Two-sided bounds on the ionization energies of SnF₂

SnF₂ lies in the yz plane, with z pointing from Sn along the bisector of its two equal bonds. It has Sn–F = 1.96 Å and ∠FSnF = 96°. Ĥ is the Coulomb Hamiltonian of 10 electrons (30 more are frozen) in 9 orbitals: 8a₁² 3b₁² 2a₂² 6b₂² 9a₁² of Hartree–Fock (RHF) in def2-TZVP (whose core potential replaces a further 28 electrons, not counted in the labels), and the span of their 4 most occupied MP2 natural virtuals. Its rounded integrals define a finite-basis problem, not the continuum one. Energies are in eV, with totals counted from E(RHF) = −412.405 Eh. The Fock levels are 8a₁ −16.40, 3b₁ −16.25, 2a₂ −15.90, 6b₂ −15.71, 9a₁ −11.44, 4b₁ 13.98, 7b₂ 18.51, 10a₁ 22.17 and 3a₂ 33.88. Percentages are uncertified weights of vectors in excitations i → a of the RHF determinant (only the largest are listed).

ψ is the lowest of 1368 ¹A₁ states (in C₂v). Bound the vertical ionization energies I₁ ≤ I₂ ≤ …, counted within each symmetry, to ²A₁, ²B₂ and ²A₂ states of SnF₂⁺ in the same orbitals, with trial spaces of up to n + 1 holes and n particles (1h, 2h1p, …) and sharp floors under higher levels. Bounds are rounded outwards. Widths are taken from the printed bounds; other table entries, intermediate steps and diagnostics use unrounded values.

As exceptions, the intervals for I + ε and comparisons between bounds come from the printed numbers. In the tables, the Ritz value θ₁ is an upper bound, and so is rounded up.

A converged Temple bound fixes ψ's energy at −2.0766. Counted from there, Ritz values θ_j are upper bounds on I_j. Let W be the Gram matrix of their residuals, with W₁₁ = σ₁². Let β_m be level m + 1, rounded down after an untimed diagonalization and proved by a Cholesky factorization, so that I_(m+1) ≥ β_m. If θ_m < β_m, the eigenvalues of the m×m matrix θ_j δ_jk − W_jk/√((β_m − θ_j)(β_m − θ_k)) are lower bounds on I₁ to I_m (Lehmann; Temple for m = 1).

²A₁ has 2220 states, beginning with 97% 9a₁ hole, 93% 8a₁ hole, 76% 3b₁ 9a₁ → 4b₁ and 31% 2a₂ 6b₂ → 4b₁, and β₁ = 14.97, β₂ = 30.37 and β₃ = 32.37. The bare 9a₁ hole has θ = 11.439 + 2.077, and 3.0% of its variance is from 2h1p terms; its largest part is 13% 3b₁ 2a₂ 9a₁ → 4b₁ 3a₂. At 3h2p, θ₁ = 11.552, θ₂ = 15.103, W₁₁ = 9.474, W₂₂ = 14.06 and |W₁₂| = 0.1647. Temple gives I₁ ≥ 11.552 − 9.474/(14.97 − 11.552) ≈ 8.78. For m = 2 the diagonal is 11.552 − 9.474/18.818 = 11.05 and 15.103 − 14.06/15.267 = 14.18, and the coupling 0.1647/√(18.818×15.267) = 0.00972, so I₁ ≥ 11.04 and I₂ ≥ 14.18.
space | size | ms | θ₁ | σ₁ | I₁ ≥ (m = 1) | I₁ ≥ (m = 2) | I₁ ≥ (m = 3) | I₂ without β₁
1h | 2 | 28 | 13.52 | 11.8 | −82.94 | 1.41 | – | [5.19, 18.48]
2h1p | 27 | 11 | 13.41 | 11.4 | −68.95 | 5.74 | – | [10.29, 16.23]
3h2p | 205 | 10 | 11.56 | 3.08 | 8.78 | 11.04 | −19.61 | [14.18, 15.11]
4h3p | 730 | 82 | 11.51 | 2.23 | 10.07 | 11.24 | 11.27 | [14.86, 14.99]
5h4p | 1490 | 400 | 11.4721 | 0.434 | 11.4182 | 11.4620 | 11.4630 | [14.961, 14.973]
6h5p | 2015 | 2800 | 11.4713 | 0.232 | 11.4559 | 11.4683 | 11.4686 | [14.9706, 14.9715]
At 2h1p, m = 2 is 11 times as tight as Temple. At 3h2p, m = 3 is 11 times looser than Temple.

²B₂ has 2200 states, beginning with 93% 6b₂ hole, 80% 2a₂ 9a₁ → 4b₁, 69% 2a₂ 9a₁ → 4b₁ and 42% 3b₁ 6b₂ → 4b₁, and β₁ = 29.92, β₂ = 31.81 and β₃ = 32.37. The bare 6b₂ hole has θ = 15.708 + 2.077, and 47% of its variance is from 2h1p terms; its largest part is 11% 8a₁ 6b₂ → 10a₁. At 2h1p, Temple gives I₁ ≥ 15.425 − 8.982²/(29.92 − 15.425) ≈ 9.85.
space | size | ms | θ₁ | σ₁ | I₁ ≥ (m = 1) | I₁ ≥ (m = 2) | I₁ ≥ (m = 3)
1h | 1 | 11 | 17.79 | 14.3 | 0.98 | – | –
2h1p | 26 | 11 | 15.43 | 8.98 | 9.85 | – | –
3h2p | 200 | 10 | 14.38 | 3.86 | 13.41 | −30.04 | –
4h3p | 725 | 65 | 14.25 | 1.38 | 14.12 | 14.14 | 14.14
5h4p | 1475 | 420 | 14.237 | 0.484 | 14.221 | 14.222 | 14.223
6h5p | 2000 | 1100 | 14.2348 | 0.103 | 14.2340 | 14.2341 | 14.2341
At 3h2p, m = 2 is 46 times looser than Temple.

²A₂ has 2200 states, beginning with 93% 2a₂ hole, 91% 6b₂ 9a₁ → 4b₁, 86% 6b₂ 9a₁ → 4b₁ and 75% 3b₁ 2a₂ → 4b₁, and β₁ = 30.22, β₂ = 31.31 and β₃ = 33.43. The bare 2a₂ hole has θ = 15.896 + 2.077, and 50% of its variance is from 2h1p terms; its largest part is 12% 3b₁ 6b₂ → 10a₁. At 2h1p, Temple gives I₁ ≥ 15.475 − 8.893²/(30.22 − 15.475) ≈ 10.11.
space | size | ms | θ₁ | σ₁ | I₁ ≥ (m = 1) | I₁ ≥ (m = 2) | I₁ ≥ (m = 3)
1h | 1 | 6 | 17.98 | 14.3 | 1.26 | – | –
2h1p | 26 | 9 | 15.48 | 8.89 | 10.11 | – | –
3h2p | 200 | 8 | 14.43 | 3.72 | 13.55 | −222 | −16.59
4h3p | 725 | 54 | 14.312 | 1.38 | 14.191 | 14.199 | 14.211
5h4p | 1475 | 350 | 14.298 | 0.443 | 14.284 | 14.285 | 14.286
6h5p | 2000 | 830 | 14.2961 | 0.0954 | 14.2954 | 14.2955 | 14.2955
At 3h2p, m = 2 is 270 times looser than Temple.

The best bounds, including those from β, compare with Koopmans' theorem (ε is the Fock level, as rounded) as follows, for the distinct tabulated levels enclosed to within 2 eV:
state | largest part | I | width/I | Koopmans' −ε | I + ε
1 ²A₁ | 97% 9a₁ hole | [11.4686, 11.4713] | 0.024% | 11.44 | [0.0286, 0.0313]
1 ²B₂ | 93% 6b₂ hole | [14.2341, 14.2348] | 0.0049% | 15.71 | [−1.4759, −1.4752]
1 ²A₂ | 93% 2a₂ hole | [14.2955, 14.2961] | 0.0042% | 15.90 | [−1.6045, −1.6039]
2 ²A₁ | 93% 8a₁ hole | [14.9706, 14.9715] | 0.0060% | 16.40 | [−1.4294, −1.4285]